Tsirelson's bound for a Bell operator with 6 + 4 observables

Hermitian operators Aᵢ on one system and Bⱼ on another all square to 1. Let E₀ be the least mean of H over all such operators and all states. Does the bound for numbers ±1 still hold?
  (a) H = A₁(B₁ + B₂ + 2B₃) + A₂(B₁ − B₂ − B₃ + B₄) + A₃(B₁ + 2B₂ − 2B₃ + 2B₄) + A₄(B₂ + B₃ + 2B₄) + A₅(2B₂ − B₃ − B₄) + A₆(B₂ − B₄)
  (b) H = A₁(B₁ + B₂ + B₃) + A₂(B₁ − B₂ − B₃ − B₄) + A₃(B₁ + B₂ + B₃ − B₄) + A₄(B₂ − B₃ − B₄) + A₅(B₂ − B₃ − B₄) + A₆(B₂ − B₄)
  (c) H = A₁(B₁ + B₂ + B₃) + A₂(B₁ + B₂ + B₃ − B₄) + A₃(B₁ − B₂ + B₃ + B₄) + A₄(B₂ − B₃ − B₄) + A₅(B₂ − B₃ + B₄) + A₆(B₂ + B₄)

Bounds are rounded outwards (lower ones down, upper ones up). Percentages come from the rounded numbers as printed.

(a) Write H = Σ AᵢCᵢ. With numbers ±1, the best A's give −Σ|Cᵢ|, and B₁ = 1 loses nothing. The signs of the B's give Σ|Cᵢ| = 11 for ++++, 11 for +++−, 13 for ++−+, 11 for ++−−, 13 for +−++, 11 for +−+−, 13 for +−−+, 9 for +−−−. So classically H ≥ −13.

For operators, with braces for anticommutators,
  C₁² = 6 + {B₁, B₂} + 2{B₁, B₃} + 2{B₂, B₃}
  C₂² = 4 − {B₁, B₂} − {B₁, B₃} + {B₁, B₄} + {B₂, B₃} − {B₂, B₄} − {B₃, B₄}
  C₃² = 13 + 2{B₁, B₂} − 2{B₁, B₃} + 2{B₁, B₄} − 4{B₂, B₃} + 4{B₂, B₄} − 4{B₃, B₄}
  C₄² = 6 + {B₂, B₃} + 2{B₂, B₄} + 2{B₃, B₄}
  C₅² = 6 − 2{B₂, B₃} − 2{B₂, B₄} + {B₃, B₄}
  C₆² = 2 − {B₂, B₄}
Weights are chosen roughly in proportion to 1/√⟨Cᵢ²⟩ at a numerical minimum of ⟨H⟩. The anticommutators cancel or fit into squares: W = 2C₁² + 2C₂² + C₃² + 2C₄² + 2C₅² + 4C₆² = 65 + 2{B₁, B₂} + 4{B₁, B₄} − 2{B₂, B₄} = 74 − [(−2B₁ + B₂ + 2B₄)²] ≤ 74. As ⟨AᵢCᵢ⟩² ≤ ⟨Cᵢ²⟩, Cauchy–Schwarz gives ⟨H⟩² ≤ (1/2 + 1/2 + 1 + 1/2 + 1/2 + 1/4)·74 = 481/2, and E₀ ≥ −√962/2 ≥ −15.5081.

In a singlet, spin components along unit vectors a and b have the mean product −a·b, so an Aᵢ along Cᵢ gives minus its length. With Pauli matrices Z and X, take B₁ = Z, B₂ = (4/5)Z + (3/5)X, B₃ = −(3/5)Z + (4/5)X, B₄ = (4/5)Z − (3/5)X. Then
  C₁ = (3/5)Z + (11/5)X, of length √130/5
  C₂ = (8/5)Z − 2X, of length 2√41/5
  C₃ = (27/5)Z − (8/5)X, of length √793/5
  C₄ = (9/5)Z + (1/5)X, of length √82/5
  C₅ = (7/5)Z + X, of length √74/5
  C₆ = (6/5)X, of length 6/5
and ⟨H⟩ ≤ −15.2051, which breaks the classical bound.

Hence −15.5081 ≤ E₀ ≤ −15.2051, a gap of 14% of the trial state's violation of the classical bound (15.2051 − 13 = 2.2051).

(b) The signs of the B's give Σ|Cᵢ| = 9 for ++++, 11 for +++−, 3 for ++−+, 13 for ++−−, 9 for +−++, 7 for +−+−, 9 for +−−+, 7 for +−−−. So classically H ≥ −13.

For operators,
  C₁² = 3 + {B₁, B₂} + {B₁, B₃} + {B₂, B₃}
  C₂² = 4 − {B₁, B₂} − {B₁, B₃} − {B₁, B₄} + {B₂, B₃} + {B₂, B₄} + {B₃, B₄}
  C₃² = 4 + {B₁, B₂} + {B₁, B₃} − {B₁, B₄} + {B₂, B₃} − {B₂, B₄} − {B₃, B₄}
  C₄² = 3 − {B₂, B₃} − {B₂, B₄} + {B₃, B₄}
  C₅² = 3 − {B₂, B₃} − {B₂, B₄} + {B₃, B₄}
  C₆² = 2 − {B₂, B₄}
Then W = 5C₁² + 6C₂² + 4C₃² + 4C₄² + 4C₅² + 5C₆² = 89 + 3{B₁, B₂} + 3{B₁, B₃} − 10{B₁, B₄} + 7{B₂, B₃} − 11{B₂, B₄} + 10{B₃, B₄} = 143 − [(1/5)(−3B₁ − 7B₂ + 5B₃ − 10B₄)² + (1/2)(4B₁ − 3B₂ + 2B₄)² + (1/70)(−12B₁ + 7B₂)² + (1/7)B₁²] ≤ 143. So ⟨H⟩² ≤ (1/5 + 1/6 + 1/4 + 1/4 + 1/4 + 1/5)·143 = 11297/60, and E₀ ≥ −13.7217.

Take B₁ = Z, B₂ = Z, B₃ = X, B₄ = −(4/5)Z + (3/5)X. Then
  C₁ = 2Z + X, of length √5
  C₂ = (4/5)Z − (8/5)X, of length 4√5/5
  C₃ = (14/5)Z + (2/5)X, of length 2√2
  C₄ = (9/5)Z − (8/5)X, of length √145/5
  C₅ = (9/5)Z − (8/5)X, of length √145/5
  C₆ = (9/5)Z − (3/5)X, of length 3√10/5
and ⟨H⟩ ≤ −13.5673, which breaks the classical bound.

Hence −13.7217 ≤ E₀ ≤ −13.5673, a gap of 27% of the trial state's violation of the classical bound (13.5673 − 13 = 0.5673).

(c) The signs of the B's give Σ|Cᵢ| = 11 for ++++, 9 for +++−, 7 for ++−+, 9 for ++−−, 9 for +−++, 11 for +−+−, 7 for +−−+, 5 for +−−−. So classically H ≥ −11.

For operators,
  C₁² = 3 + {B₁, B₂} + {B₁, B₃} + {B₂, B₃}
  C₂² = 4 + {B₁, B₂} + {B₁, B₃} − {B₁, B₄} + {B₂, B₃} − {B₂, B₄} − {B₃, B₄}
  C₃² = 4 − {B₁, B₂} + {B₁, B₃} + {B₁, B₄} − {B₂, B₃} − {B₂, B₄} + {B₃, B₄}
  C₄² = 3 − {B₂, B₃} − {B₂, B₄} + {B₃, B₄}
  C₅² = 3 − {B₂, B₃} + {B₂, B₄} − {B₃, B₄}
  C₆² = 2 + {B₂, B₄}
Then W = 4C₁² + 3C₂² + 3C₃² + 4C₄² + 4C₅² + 6C₆² = 72 + 4{B₁, B₂} + 10{B₁, B₃} − 4{B₂, B₃} = 94 − [2(−2B₁ + B₂ + 2B₃)² + 2(B₁ − B₃)²] ≤ 94. So ⟨H⟩² ≤ (1/4 + 1/3 + 1/3 + 1/4 + 1/4 + 1/6)·94 = 893/6, and E₀ ≥ −12.1998.

Take B₁ = Z, B₂ = −(5/13)Z − (12/13)X, B₃ = (12/13)Z + (5/13)X, B₄ = −(4/5)Z + (3/5)X. Then
  C₁ = (20/13)Z − (7/13)X, of length √449/13
  C₂ = (152/65)Z − (74/65)X, of length 2√7145/65
  C₃ = (98/65)Z + (124/65)X, of length 2√6245/65
  C₄ = −(33/65)Z − (124/65)X, of length √16465/65
  C₅ = −(137/65)Z − (46/65)X, of length √20885/65
  C₆ = −(77/65)Z − (21/65)X, of length 7√130/65
and ⟨H⟩ ≤ −12.0876, which breaks the classical bound.

Hence −12.1998 ≤ E₀ ≤ −12.0876, a gap of 10% of the trial state's violation of the classical bound (12.0876 − 11 = 1.0876).